Blume–Capel model on the square lattice, with J₁, J₂, J₃, J₄, h and D

The infinite square lattice consists of the integer points (x, y), with metric R² = x² + y². Each site has a spin S = 0 or ±1, and H = Σ J SᵢSⱼ + Σ D Sᵢ² − Σ h Sᵢ, counting each pair once, with couplings labelled by symmetry class.

class | R² | example | pairs per site
1 | 1 | (0,0) to (1,0) | 2
2 | 2 | (0,0) to (1,1) | 2
3 | 4 | (0,0) to (2,0) | 2
4 | 5 | (0,0) to (2,1) | 4

Bound the ground-state energy per site, E₀, for (J₁, J₂, J₃, J₄, h, D) = (5, −2, 5, 5, 41, 13), (10, 2, 1, 1, 25, 11), (20, 15, −8, 6, 49, 41) and (3, 2, 1, 1, 24, 4).

With spatial averages M = ⟨S⟩, Q = ⟨S²⟩ and C = ⟨SᵢSⱼ⟩, the energy per site is E = 2J₁C₁ + 2J₂C₂ + 2J₃C₃ + 4J₄C₄ − hM + DQ. An inequality that holds in every state of a small cluster can be averaged over all the cluster's symmetry images. That makes it a linear constraint on these moments in any configuration, periodic or not. Below, a, b, c, … are the values on a cluster's sites, in order, and brackets give the classes of their pairs. Each step adds a constraint that the last optimum violates, and minimizes E again. The steps were picked from a wider search, with the final certificate known.

For (5, −2, 5, 5, 41, 13), E = −41M + 13Q + 10C₁ − 4C₂ + 10C₃ + 20C₄. Term by term, E ≥ −85 at the moments (M, Q, C₁, C₂, C₃, C₄) = (1, 0, −1, 1, −1, −1).
On the site a (0,0), the integer N = a has ⟨N⟩ = M and ⟨N²⟩ = Q, so N(N−1) ≥ 0 gives L₁ = −M + Q ≥ 0. It was −1 at the last optimum; now linear programming gives E ≥ −72 at (1, 1, −1, 1, −1, −1).
On (0,0), (2,1) [in class 4], (a+b)(a+b−1) ≥ 0 gives L₂ = −M + Q + C₄ ≥ 0. It was −1; now E ≥ −52 at (1, 1, −1, 1, −1, 0).
On (0,0), (1,0) [in class 1], (a+b−1)(a+b−2) ≥ 0 gives L₃ = 1 − 3M + Q + C₁ ≥ 0. It was −2; now E ≥ −38 at (1/3, 1, −1, 1, −1, −2/3).
On (0,0), (2,0) [in class 3], (a+b)(a+b−1) ≥ 0 gives L₄ = −M + Q + C₃ ≥ 0. It was −1/3; now E ≥ −104/3 at (1/3, 1, −1, 1, −2/3, −2/3).
On the sites of L₃, (a+b)(a+b−1) ≥ 0 gives L₅ = −M + Q + C₁ ≥ 0. It was −1/3; now E ≥ −63/2 at (1/2, 1, −1/2, 1, −1/2, −1/2).
On the sites of L₂, −a − b + ab ≥ −1 in all 3² states, so L₆ = 1 − 2M + C₄ ≥ 0. It was −1/2; now E ≥ −31 at (0, 1, −1, 1, −1, −1).
On the 4-site cluster a (−1,0), b (0,0), c (1,0), d (0,2) [ab, bc in class 1; ac, bd in 3; ad, cd in 4], N = a+b+c+d has ⟨N⟩ = 4M and ⟨N²⟩ = 4Q + 4C₁ + 4C₃ + 4C₄, so (N−1)(N−2) ≥ 0 gives L₇ = 1 − 6M + 2Q + 2C₁ + 2C₃ + 2C₄ ≥ 0. It was −3; now E ≥ −16 at (0, 1, −1, 1, 1/2, −1).
On the sites of L₇, N = a+b+c+d has ⟨N⟩ = 4M and ⟨N²⟩ = 4Q + 4C₁ + 4C₃ + 4C₄, so N(N−1) ≥ 0 gives L₈ = −M + Q + C₁ + C₃ + C₄ ≥ 0. It was −1/2; now E ≥ −29/2 at (1/4, 3/4, −1/2, 1, 1/2, −1/2).
On the square a (0,−1), b (−1,0), c (1,0), d (0,1) [ab, ac, bd, cd in 2; ad, bc in 3], N = b+c−a−d has ⟨N⟩ = 0 and ⟨N²⟩ = 4Q − 8C₂ + 4C₃, so N(N−1) ≥ 0 gives L₉ = Q − 2C₂ + C₃ ≥ 0. It was −3/4; now E ≥ −13 at (1/4, 3/4, −1/2, 5/8, 1/2, −1/2).
The certificate is E + 13 = L₂ + 2L₅ + 11L₆ + 2L₇ + 4L₈ + 2L₉, in which no term is negative. From above, a search of periodic cells suggests S = −1 where x − y ≡ 0 mod 4; S = 0 for 2; otherwise S = +1 (4-site cell). Per cell SᵢSⱼ sums to −4 over 8, 5 over 8, 4 over 8 and −8 over 16 pairs, which matches the optimum, so E₀ = −13.
Relative to the ordering energy (a uniformly random configuration’s energy minus this one’s), 26/3 + 13 = 65/3, the gap went 332%, 272%, 180%, 115%, 100%, 85%, 83%, 14%, 6.9%, 0, and dropping one constraint reopens it to 2.3% (L₂), 4.6% (L₅), 16% (L₆), 9.2% (L₇), 9.2% (L₈) or 6.9% (L₉). The simpler choice of S = −1 where x + y ≡ 0 mod 2; otherwise S = +1 (2-site √2×√2 cell) has moments (0, 1, −1, 1, 1, −1), so the certificate's nonzero term is L₇ = 1, and it lies 2·1 = 2 above the lower bound.

For (10, 2, 1, 1, 25, 11), E = −25M + 11Q + 20C₁ + 4C₂ + 2C₃ + 4C₄. With L₁ to L₉, E ≥ −61/4 at (1/4, 1, −3/4, −1, 1/2, −1/2).
On (0,0), (1,0), (2,0) [ab, bc in 1; ac in 3], −a − 2b − c + 2b² + 2ab + ac + 2bc ≥ −1 in all 3³ states, so L₁₀ = 1 − 4M + 2Q + 4C₁ + C₃ ≥ 0. It was −1/2; now E ≥ −15 at (0, 1, −1, −1, 1, −1).
On a (−1,−1), b (0,0), c (1,0), d (0,1) [bc, bd in 1; ab, cd in 2; ac, ad in 4], N = a+b+c+d has ⟨N⟩ = 4M and ⟨N²⟩ = 4Q + 4C₁ + 4C₂ + 4C₄, so N(N−1) ≥ 0 gives L₁₁ = −M + Q + C₁ + C₂ + C₄ ≥ 0. It was −2; now E ≥ −19/2 at (1/2, 1, −1/2, −1, 1, 1).
On (0,0), (1,1) [in class 2], (a+b)(a+b−1) ≥ 0 gives L₁₂ = −M + Q + C₂ ≥ 0. It was −1/2, but (1/2, 1, −1/2, −1/2, 1, 1/2) still reaches −19/2.
On the sites of L₃, −a − b + ab ≥ −1 in all 3² states, so L₁₃ = 1 − 2M + C₁ ≥ 0. It was −1/2; now E ≥ −7 at (5/12, 7/12, −1/6, −1/6, 1/6, 1/6).
The certificate is E + 7 = 3L₅ + 2L₁₀ + 4L₁₁ + 5L₁₃. Take S = −1 where x + y ≡ 0 mod 2; otherwise S = +1 (2-site √2×√2 cell). Per cell SᵢSⱼ sums to −4 over 4, 4 over 4, 4 over 4 and −8 over 8 pairs, and the moments are (0, 1, −1, 1, 1, −1), so E₀ = −7.
Relative to the ordering energy, 22/3 + 7 = 43/3, the gap went 58%, 56%, 17%, 17%, 0, and dropping one constraint reopens it to 7.0% (L₅), 28% (L₁₀), 56% (L₁₁) or 17% (L₁₃). The simpler choice of S = 0 everywhere has moments (0, 0, 0, 0, 0, 0), so the certificate's nonzero terms are L₁₀ = 1 and L₁₃ = 1, and it lies 2·1 + 5·1 = 7 above the lower bound.

For (20, 15, −8, 6, 49, 41), E = −49M + 41Q + 40C₁ + 30C₂ − 16C₃ + 24C₄. With L₁ to L₁₃, E ≥ −21 at (0, 1, −1, −1, 1, 1).
On the square a (0,0), b (1,0), c (0,1), d (1,1) [ab, ac, bd, cd in 1; ad, bc in 2], N = a+b+c+d has ⟨N⟩ = 4M and ⟨N²⟩ = 4Q + 8C₁ + 4C₂, so N(N−1) ≥ 0 gives L₁₄ = −M + Q + 2C₁ + C₂ ≥ 0. It was −2; now E ≥ −20 at (1/2, 1/2, 0, 0, 1, 0).
On the sites of L₄, (a−b)(a−b−1) ≥ 0 gives L₁₅ = Q − C₃ ≥ 0. It was −1/2; now E ≥ −29/2 at (1/2, 1, 0, −1/2, 1, 0).
On the sites of L₁₁, N = a+b+c+d has ⟨N⟩ = 4M and ⟨N²⟩ = 4Q + 4C₁ + 4C₂ + 4C₄, so (N−1)(N−2) ≥ 0 gives L₁₆ = 1 − 6M + 2Q + 2C₁ + 2C₂ + 2C₄ ≥ 0. It was −1; now E ≥ −47/4 at (1/4, 1, −1/2, 1/4, 1, −1/2).
On the square a (0,0), b (1,0), c (0,1), d (1,1), add these lines, whose means follow the arrows:
  −(a + b + c + d) → −4M
  ab + ac + bd + cd → 4C₁
  ad + bc → 2C₂
Over 3⁴ states the least sum is −2, so L₁₇ = 1 − 2M + 2C₁ + C₂ ≥ 0. It was −1/4; now E ≥ −21/2 at (1/4, 3/4, −1/2, 1/2, 3/4, −1/2).
The certificate is E + 21/2 = (5/2)L₅ + (3/2)L₆ + (39/2)L₁₁ + 16L₁₅ + (3/2)L₁₆ + (15/2)L₁₇. Take S = −1 at (0,0); S = 0 at (1,1); otherwise S = +1, with periods (2,0), (0,2) (4-site 2×2 cell). Per cell SᵢSⱼ sums to −4 over 8, 4 over 8, 6 over 8 and −8 over 16 pairs, which matches the optimum, so E₀ = −21/2.
Relative to the ordering energy, 82/3 + 21/2 = 227/6, the gap went 28%, 25%, 11%, 3.3%, 0, and dropping one constraint reopens it to 34% (L₁₁), 20% (L₁₅), 4.0% (L₁₆) or 3.3% (L₁₇). Dropping just L₅ or L₆ costs nothing. For general couplings the multipliers are (2J₁ − 4J₂ + 2J₃ + D)/2 on L₅, (2J₁ − 4J₂ − 2J₃ + 8J₄ − D)/2 on L₆, (2J₁ + 8J₄ − h)/2 on L₁₁, −2J₃ on L₁₅, (4J₂ + 2J₃ + h + D − 4J₁ − 8J₄)/4 on L₁₆ and (2J₁ − 2J₃ − D)/2 on L₁₇. Varying h alone, the proof holds for 43 ≤ h ≤ 88. Below 43 the structure is beaten by S = −1 where x + y ≡ 0 mod 2; otherwise S = +1 (2-site √2×√2 cell), with moments (0, 1, −1, 1, 1, −1).

For (3, 2, 1, 1, 24, 4), E = −24M + 4Q + 6C₁ + 4C₂ + 2C₃ + 4C₄. With L₁ to L₁₇, E ≥ −21/2 at (3/4, 1, 1/2, −1/4, −1/4, 1/2).
On the sites of L₁₂, −a − b + ab ≥ −1 in all 3² states, so L₁₈ = 1 − 2M + C₂ ≥ 0. It was −3/4; now E ≥ −17/2 at (5/8, 5/8, 1/4, 1/4, 1/4, 1/4).
On a (1,−1), b (0,0), c (1,0), d (2,0), e (0,1), f (2,1) [ac, bc, be, cd, df in 1; ab, ad, ce, cf in 2; bd, ef in 3; ae, af, bf, de in 4], N = a+b+c+d+e+f has ⟨N⟩ = 6M and ⟨N²⟩ = 6Q + 10C₁ + 8C₂ + 4C₃ + 8C₄, so (N−3)(N−4) ≥ 0 gives L₁₉ = 6 − 21M + 3Q + 5C₁ + 4C₂ + 2C₃ + 4C₄ ≥ 0. It was −3/2; now E ≥ −7 at (11/14, 11/14, 4/7, 4/7, 5/14, 4/7).
The certificate is E + 7 = L₁ + L₁₃ + L₁₉. Take S = +1 where x + y ≡ 0 mod 2; otherwise S = 0 (2-site √2×√2 cell). Per cell SᵢSⱼ sums to 0 over 4, 2 over 4, 2 over 4 and 0 over 8 pairs, and the moments are (1/2, 1/2, 0, 1/2, 1/2, 0), so E₀ = −7.
Relative to the ordering energy, 8/3 + 7 = 29/3, the gap went 36%, 16%, 0, and dropping one constraint reopens it to 16% (L₁₉). Dropping just L₁ or L₁₃ costs nothing. The simpler choice of S = +1 everywhere has moments (1, 1, 1, 1, 1, 1), so the certificate's nonzero term is L₁₉ = 3, and it lies 3 above the lower bound.

The searches whose results were kept took 0.5 s.